An off-centre donor in a parabolic well and a perpendicular magnetic field

The confinement has ω_z = 0.5, and B = 0.2 lies along z. In effective atomic units and without spin, H = ½(p + A)² + 0.125(z − 1)² − 1/r, with A = (−0.1y, 0.1x, 0). Enclose E, the lowest level with L_z = m = −1, in the 3D continuum.

Bounds, including intermediate ones, are rounded outwards (lower ones down, upper ones up), and each ε up to which W ≥ 0 is proved is rounded down. Gaps and percentages come from the printed numbers.

In this sector H = H₀ − 1/r with H₀ = ½p² + 0.005ρ² + 0.125z² − 0.25z + 0.025, where ρ² = x² + y². Its transverse frequency is 0.1. Its spectrum in the sector starts at E₀ = 2·0.1 + 0.5·0.5 − 0.1 = 0.35.

Dropping the harmonic terms leaves the Coulomb level n = 2, so E ≥ −1/8 − 0.1. By the diamagnetic inequality, 0.465(p + A)² − 1/r ≥ −0.5/0.93. The rest of H is at least 0.0731, so E ≥ −0.4646. The tangent 0.005ρ² ≥ 0.0526 − 0.13875/ρ² turns |m| = 1 into 0.85 and n into 1.85, so dropping the well in z, E ≥ −0.1935. Giving 0.295p² to the attraction puts its level n = 2 at −0.125/0.59. Then H₀ − 0.295p² starts at 0.45·√0.41 − 0.1 ≥ 0.1881. Together, E ≥ −0.0238. From above, the trial function r e^(−λr) with nℓ = 2p has ⟨H⟩ = 0.5λ² − 0.5λ + 0.025 + 0.2175/λ², and λ = 0.97 gives E ≤ 0.2417.

To prove E ≥ ε, show that H − ε has no negative eigenvalue. For a share t of the kinetic energy, write H − ε = [t(p² + λ²)/2 − 1/r] + W. The bracket is diagonal in the Sturmians, which are Coulomb functions with the common exponent λ and ⟨1/r⟩ = 1. Its entries are tλn − 1, with n = radial nodes + ℓ + 1, so only the first few are negative. If W ≥ 0, then W ≥ WP(PWP)⁻¹PW for any projector P (Aronszajn), and with P on a few Sturmians that leaves a finite matrix. For one function φ, with w = ⟨s, Wφ⟩ on each Sturmian s, the determinant changes sign, so that one negative eigenvalue is lifted, if ⟨φ, Wφ⟩ + Σw²/(tλn − 1) < 0. Sturmians left out of a table have w = 0.

Take t = 0.345, λ = 1.2 and ε = 0.012. Then H₀ − 0.1725p² starts at 0.45·√0.655 − 0.1 ≥ 0.26419. That is at least ε + tλ²/2 = 0.2604, so W ≥ 0. For the single Sturmian φ with nℓ = 2p,
  Wφ = [1.572/r − 0.707 + 0.005ρ² + 0.125z² − 0.25z]φ.
The table has each operator's element between s and φ at λ = 1. By scaling, w is their sum with the weights −0.707/1.2 ≈ −0.58917, 0.005/1.2³ ≈ 0.0028935, 0.125/1.2³ ≈ 0.072338 and −0.25/1.2² ≈ −0.17361, plus 1.572 for s = φ.
s (nℓ) | overlap | ρ² | z² | z | w | tλn − 1 | w²/(tλn − 1)
2p | 2 | 12 | 3 | 0 | 0.6454 | −0.172 | −2.422
3p | −1 | −18 | −9/2 | 0 | 0.2116 | 0.242 | 0.1850
3d | 0 | 0 | 0 | 3 | −0.5208 | 0.242 | 1.121
4p | 0 | 18√10/5 | 9√10/10 | 0 | 0.2388 | 0.656 | 0.08693
4d | 0 | 0 | 0 | −√6/2 | 0.2126 | 0.656 | 0.06890
4f | 0 | −8√15/5 | 8√15/5 | 0 | 0.4303 | 0.656 | 0.2823
5p | 0 | −6√5/5 | −3√5/10 | 0 | −0.05629 | 1.07 | 0.0030
5f | 0 | 2√30/5 | −2√30/5 | 0 | −0.1521 | 1.07 | 0.02162
The last column and ⟨φ, Wφ⟩ = 0.6454 add up to −0.0079 < 0. That lifts the bracket's only negative entry, so E ≥ 0.012.

A mixture φ = Σ c·s does better, at t = 0.37, λ = 1.1 and ε = 0.03. Then H₀ − 0.185p² starts at 0.45·√0.63 − 0.1 ≥ 0.25717. That covers ε + tλ²/2 = 0.25385. With ⟨X⟩ for ⟨s, Xφ⟩ at λ = 1.1,
  w = ⟨s, Wφ⟩ = 0.693·n·c − 0.61⟨1⟩ + 0.005⟨ρ²⟩ + 0.125⟨z²⟩ − 0.25⟨z⟩.
s (nℓ) | c | ⟨1⟩ | ⟨ρ²⟩ | ⟨z²⟩ | ⟨z⟩ | w | tλn − 1 | w²/(tλn − 1)
2p | 6 | 10.9091 | 54.0947 | 13.5237 | 2.47934 | 3.0026 | −0.186 | −48.471
3p | 0 | −5.4545 | −81.142 | −20.285 | −3.7190 | 1.3157 | 0.221 | 7.8329
3d | 1 | 2.7273 | 18.032 | 13.524 | 14.876 | −1.5230 | 0.221 | 10.496
4p | 0 | 0 | 51.319 | 12.830 | 2.3521 | 1.2723 | 0.628 | 2.5776
4d | 0 | −1.113404 | −22.08405 | −16.56304 | −6.073115 | 0.016655 | 0.628 | 4.42e-4
4f | 0 | 0 | −27.934 | 27.934 | 5.1213 | 2.0718 | 0.628 | 6.8350
5p | 0 | 0 | −12.096 | −3.0240 | −0.55440 | −0.29988 | 1.035 | 0.0869
5d | 0 | 0 | 11.804 | 8.8533 | 0 | 1.1657 | 1.035 | 1.3129
5f | 0 | 0 | 9.87629 | −9.87629 | −1.81065 | −0.73249 | 1.035 | 0.51840
5g | 0 | 0 | −12.048 | 12.048 | 0 | 1.4458 | 1.035 | 2.0196
6d | 0 | 0 | −2.4096 | −1.8072 | 0 | −0.23795 | 1.442 | 0.0393
6g | 0 | 0 | 3.8099 | −3.8099 | 0 | −0.45719 | 1.442 | 0.145
Here Σ cw = 16.49 and the last column sums to −16.61. Their total is negative, so E ≥ 0.03.

Now P takes all Sturmians with n ≤ N. The upper bound is Rayleigh–Ritz's in the same shells, with its own λ, and both are checked in interval arithmetic.
N | functions | λ | t | lower | upper | gap/binding | seconds, given λ
2 | 1 | 1.2 | 0.35 | 0.010 | 0.25 | 0.79 | 0.01
3 | 3 | 1 | 0.42 | 0.032 | 0.103 | 0.23 | 0.01
4 | 6 | 1.1 | 0.362 | 0.0397 | 0.083 | 0.14 | 0.01
6 | 15 | 1.1 | 0.3568 | 0.0450 | 0.0525 | 0.025 | 0.02
8 | 28 | 1.5 | 0.223 | 0.04578 | 0.0473 | 0.0050 | 0.02
11 | 55 | 1.5 | 0.2228 | 0.046053 | 0.046130 | 2.5e-4 | 0.04
15 | 105 | 1.5 | 0.2227 | 0.0460714 | 0.0460780 | 2.2e-5 | 0.1
21 | 210 | 2.5 | 0.09057 | 0.046076849 | 0.046076901 | 1.7e-7 | 0.3
λ and t are only roughly tuned in each row, so a row can do worse than an earlier bound. The binding energy obeys 0.303923099 ≤ E₀ − E ≤ 0.303923151, and relative gaps use its lower end. The earlier lower bounds fall short of the best upper one by 89% (free atom), 168% (diamagnetic inequality), 79% (tangent), 23% (shared kinetic energy), 11% (one-function projection) and 5.3% (mixture).

Keeping only the lowest angular momenta, at N = 15 and the same λ, with t searched afresh:
max ℓ | its weight in ψ at N = 21 (uncertified) | lower | upper
1 | 0.8075 | 0.007 | 0.22
2 | 0.1339 | 0.0392 | 0.087
3 | 0.0310 | 0.0416 | 0.076
4 | 0.0228 | 0.04556 | 0.0519
5 | 0.0012 | 0.04557 | 0.0513

At N = 15 and λ = 1.5, a small t leaves more Sturmians with tλn < 1, and a large t makes W ≥ 0 fail sooner:
t | 1/(tλ) | W ≥ 0 is proved up to ε = | lower
0.02 | 33.3 | 0.3229 | none found
0.06 | 11.1 | 0.2687 | 0.04586
0.1 | 6.67 | 0.2144 | 0.046016
0.2227 | 2.99 | 0.0462 | 0.0460714
0.44 | 1.52 | −0.2583 | −0.259

The best Ritz function's moments (uncertified), with the first trial's in brackets, are ⟨1/r⟩ ≈ 0.363 (0.485), ⟨ρ²⟩ ≈ 10.5 (6.38), ⟨z²⟩ ≈ 1.66 (1.59) and ⟨z⟩ ≈ 0.848 (0).

Other levels, bounded the same way:
sector | level | lower | upper | level − E ≥ | ≤
m = 0 | 1 | −0.32218 | −0.32214 | −0.36826 | −0.36821
m = −2 | 1 | 0.13120 | 0.13123 | 0.08512 | 0.08516
m = −3 | 1 | 0.17081 | 0.17082 | 0.12473 | 0.12475

The sector's lowest level of H + gz is concave in g, and its slope is the mean ⟨z⟩. So the chords between lower bounds at ±g and E ≤ 0.046076901 enclose that mean.
g | lower at g | lower at −g | mean ≥ | ≤
0.07 | 0.096725904 | −0.022222286 | 0.72 | 0.98
0.007 | 0.051923670 | 0.040053582 | 0.835 | 0.861
0.0008 | 0.046753975 | 0.045397417 | 0.8463 | 0.8494